Casimir inequalities for the spin-(½, 1, 1) Heisenberg diamond chain

Each cell n ∈ ℤ has spins aₙ, bₙ and cₙ of lengths ½, 1 and 1 (ħ = 1), and

H = Σₙ [2 (aₙ·bₙ + aₙ·cₙ + bₙ·aₙ₊₁ + cₙ·aₙ₊₁) + bₙ·cₙ].

Bound the ground-state energy per cell, e, in exact rationals by adding angular momenta.

Bounds and percentage ranges are rounded outwards (lower ends down, upper ends up). The gap and percentages come from the printed bounds.

Averaged over n, let x = ⟨aₙ·bₙ + aₙ·cₙ + bₙ·aₙ₊₁ + cₙ·aₙ₊₁⟩/4 and y = ⟨bₙ·cₙ⟩, so that e = 8x + y. A block here is two groups of spins, with one coupling inside each and one between them. The pairs in a group of total length A add up to [A(A + 1) − Σs(s + 1)]/2, and groups of lengths A ≥ B have a scalar product in [−B(A + 1), AB]. A block's lowest level, averaged over its images under the lattice's symmetries, is a linear inequality on the means, and a linear program combines these.

Single bonds give x ≥ −1 and y ≥ −2, so e ≥ −8 − 2 = −10.

Blocks of three spins:
- With b₁ + c₁ of length 0, 1 or 2, 4 a₁·(b₁ + c₁) + b₁·c₁ is at least 0 − 2 = −2, −4 − 1 = −5 or −6 + 1 = −5, so 8x + y ≥ −5 (the last optimum had −10).
Then e = (8x + y) ≥ −5. An optimal point is x = −3/4, y = 1. Such blocks of four, five or six gain nothing in x and y alone.

Bring in the uncoupled p = ⟨bₙ·cₙ₊₁ + cₙ·bₙ₊₁⟩/2 and q = ⟨bₙ·bₙ₊₁ + cₙ·cₙ₊₁⟩/2, which must cancel in the end:
- With b₁ + c₁ + b₂ + c₂ of length 0, 1, 2, 3 or 4, 6 a₂·(b₁ + c₁ + b₂ + c₂) + b₁·c₁ + b₁·b₂ + b₁·c₂ + c₁·b₂ + c₁·c₂ + b₂·c₂ is at least −4, −9, −10, −10 or −9, so 12x + y + p + q ≥ −5.
- With b₁ + c₁ + b₂ + c₂ of length 0, 1, 2, 3 or 4, 8 a₂·(b₁ + c₁ + b₂ + c₂) + b₁·c₁ + b₁·b₂ + b₁·c₂ + c₁·b₂ + c₁·c₂ + b₂·c₂ is at least −4, −11, −13, −14 or −14, so 16x + y + p + q ≥ −7.
- With b₁ + c₁ and b₂ + c₂ of lengths (0, 0), (0, 1), (0, 2), (1, 0), (1, 1), (1, 2), (2, 0), (2, 1) or (2, 2), −3 (b₁ + c₁)·(b₂ + c₂) + b₁·c₁ + 3 b₂·c₂ is at least −8, −5, 1, −7, −7, −4, −5, −8 or −8, so 2y − 3p − 3q ≥ −4.
Then e = (2/5)(12x + y + p + q) + (1/5)(16x + y + p + q) + (1/5)(2y − 3p − 3q) ≥ −2 − 7/5 − 4/5 = −21/5 = −4.2. An optimal point is x = −1/2, y = −1/5, p = 1/5, q = 1.

All two-group blocks of up to six among seven consecutive spins (ordered a₁, b₁, c₁, a₂, …), with 9 unknowns, stay at −21/5. The uncoupled p and q were picked with hindsight, by trying subsets of the means in this program's certificate.

From above, take products of blocks in which two groups at full length are coupled to their least total spin. The projection theorem gives the moments, and a bond between blocks has their product. Periods of 1, 2 and 3 cells were searched.
- Single spins, repeated every cell: point a₁ up and b₁, c₁ down. Then x = −1/2 and y = 1, so e ≤ −3.
- Pairs: nothing lower was found.
- Up to five spins, repeated every two cells: couple b₁ + c₁ (spin 2) with a₁ + a₂ (spin 1) to total spin 1, pointing up, so that, for example, ⟨a₁·b₁⟩ = −3/4, ⟨bᶻ₁⟩ = 3/4 and ⟨aᶻ₁⟩ = −1/4; couple b₂ with c₂ to a singlet, so that ⟨b₂·c₂⟩ = −2. Then x = (−4×3/4 + 4×0)/8 = −3/8 and y = (1 − 2)/2 = −1/2, so e ≤ −7/2 = −3.5.

Numerically, weighted clusters of 9 spins certify e ≥ −3.974 (1 s for the best cluster tried), and a matrix-product state of bond dimension 32 certifies e ≤ −3.948 (1 s). The gap between the rational bounds −21/5 and −7/2 is 0.700, about 18% of |e| ≈ 3.948. By the numerical bounds, the rational lower bound's own error is 32 to 36% of that gap.

The matrix-product state has x = −0.6186, y = 1.0000, p = 0.9542 and q = 0.9542 (uncertified). Its excess over −21/5 is the sum of each inequality's slack times its multiplier:

inequality | slack | multiplier | product
12x + y + p + q ≥ −5 | 0.4852 | 2/5 | 0.1941
16x + y + p + q ≥ −7 | 0.0108 | 1/5 | 0.0022
2y − 3p − 3q ≥ −4 | 0.2748 | 1/5 | 0.0550

These products, from the rounded means, add up to 0.2513.

With coupling J on the y bonds, e = 8x + Jy. Keep to coupled pairs. Other blocks then matter too:
- a₂·(b₁ + c₁ + b₂ + c₂) ≥ −½×(4 + 1), so x ≥ −5/8.
- (a₁ + b₁ + c₁)² ≥ 3/4 (spin ½ or more) puts its three pairs' sum at or above (3/4 − 3/4 − 2×2)/2, so 2x + y ≥ −2.

J | optimal x, y | e ≥
0 to 1 | −5/8, 0 | −5
1 to 4 | −1/2, −1 | −4 − J
4 to 8 | 0, −2 | −2J